36 particles with the Gaussian core exp(−2r²) in a periodic 2D cell

36 identical classical particles lie in a periodic cell of area 36, which is a 1 : √3 rectangle. They and their images interact by v(r) = exp(−2r²). Enclose e₀, the least value of the energy per particle e.

Bounds, including those on the frustration, are rounded outwards (lower ones down, upper ones up). Gaps come from the printed bounds.

The edges are 4.559, 7.896, and the wave exp(2πik·x) with indices (n₁ n₂) has k² = q/62.354, where q = 3n₁² + n₂². Take Ewald's split v = s + w with w = v and s = 0, as this Gaussian is wide, and let a hat denote the Fourier transform. Then e = b + ½ Σ s(r) + ½ Σ m ŵ(k). The first sum is over a particle's partners and images, averaged over particles, and the second over k ≠ 0, with m = |Σ exp(2πik·x)|²/1296. The constant is b = [ŵ(0) − w(0)]/2 = 0.285398. Both sums are nonnegative, so e₀ ≥ 0.2853.

A Bravais lattice fits if its reciprocal basis has integer indices with determinant ±36. The best found are:
basis | q | first three r (partners) | ½ Σ m ŵ | e, at most
(4 4) (4 −5) | 64, 73 | 1.013 (2), 1.082 (2), 1.14 (2) | 0.017365 | 0.30277
(3 6) (2 −8) | 63, 76 | 1.005 (2), 1.104 (2), 1.126 (2) | 0.01760 | 0.30300
(4 −4) (1 8) | 64, 67 | 1.013 (2), 1.037 (2), 1.208 (2) | 0.01891 | 0.30431
(3 −6) (4 4) | 63, 64 | 1.005 (2), 1.013 (2), 1.285 (2) | 0.021114 | 0.30652
None of 304 numerical descents beats the first.

Following Delsarte and Yudin, move a function g(x) = Σ g_k cos(2πk·x)/36 from the first sum to the second. Both stay nonnegative if g lies below s summed over images and g_k ≥ −ŵ(k), and the bound rises by [g₀ − g(0)]/2. Linear programs find g, and Taylor bounds on boxes prove the inequality. Gaps are relative to the 0.0174 between b and the upper bound. Unused waves have g_k = 0, so their ½ Σ m ŵ is dropped, which is listed for the best trial on the same scale. The relaxed (dual) optimum can give an unused wave an impossible m ≤ −0.002, and the first with k² < 5.5 is named.
q up to | waves | lower bound | gap | dropped | violated | seconds
19 | 36 | no gain | – | 100% | m(3 2) = −0.012 | 0.04
39 | 74 | no gain | – | 100% | m(1 9) = −0.0032 | 0.05
67 | 124 | 0.2867 | 92% | 43% | m(4 6) = −0.064 | 0.5
139 | 250 | 0.30143 | 7.7% | under 0.1% | m(0 12) = −0.15 | 1.0
208 | 384 | 0.30194 | 4.8% | under 0.1% | m(7 8) = −0.035 | 1.2
313 | 570 | 0.30196 | 4.7% | under 0.1% | m(3 17) = −0.069 | 2.7
So 0.30196 ≤ e₀ ≤ 0.30277.

Some waves of the best certificate, with m averaged over those related by symmetry (uncertified; 0 means zero within the solvers' tolerance):
indices | number | q | k | ŵ | ŵ + g_k | m, relaxed | m, trial
(0 1) | 2 | 1 | 0.127 | 1.45 | 1.29 | 0 | 0
(1 0) | 2 | 3 | 0.219 | 1.24 | 1.09 | 0 | 0
(0 2) | 2 | 4 | 0.253 | 1.14 | 1.00 | 0 | 0
(1 7) | 4 | 52 | 0.913 | 0.0256 | 0.00591 | 0 | 0
(4 3) | 4 | 57 | 0.956 | 0.0173 | 0.0016 | 0 | 0
(2 7) | 4 | 61 | 0.989 | 0.0126 | 0 | 0.0058 | 0
(3 6) | 4 | 63 | 1.005 | 0.0107 | 0 | 0.074 | 0
(0 8) | 2 | 64 | 1.013 | 0.00992 | 0.00014 | 0 | 0
(4 4) | 4 | 64 | 1.013 | 0.00992 | 0 | 0.14 | 0.50
(1 8) | 4 | 67 | 1.037 | 0.00782 | 0 | 0.23 | 0
(4 5) | 4 | 73 | 1.082 | 0.00486 | 0 | 0.28 | 0.50
(5 0) | 2 | 75 | 1.097 | 0.00415 | 0 | 0.19 | 0
(2 8) | 4 | 76 | 1.104 | 0.00384 | 0 | 0.21 | 0
(3 7) | 4 | 76 | 1.104 | 0.00384 | 0 | 0.16 | 0
(5 1) | 4 | 76 | 1.104 | 0.00384 | 0 | 0.14 | 0
(5 2) | 4 | 79 | 1.126 | 0.00303 | 0 | 0.12 | 0
(0 9) | 2 | 81 | 1.140 | 0.00258 | 0 | 0.13 | 1
(1 9) | 4 | 84 | 1.161 | 0.00204 | 0.00062 | 0 | 0
(4 6) | 4 | 84 | 1.161 | 0.00204 | 0.00062 | 0 | 0
(5 3) | 4 | 84 | 1.161 | 0.00204 | 4.7×10⁻⁵ | 0 | 0
Over all waves, and from unrounded values, the trial's ½ Σ (ŵ + g_k) m is 1% of the gap, and its pairs' s − g is the rest.

The infinite triangular crystal has e = 0.301194. This cell provably frustrates it, by between 0.00076 and 0.0016 per particle.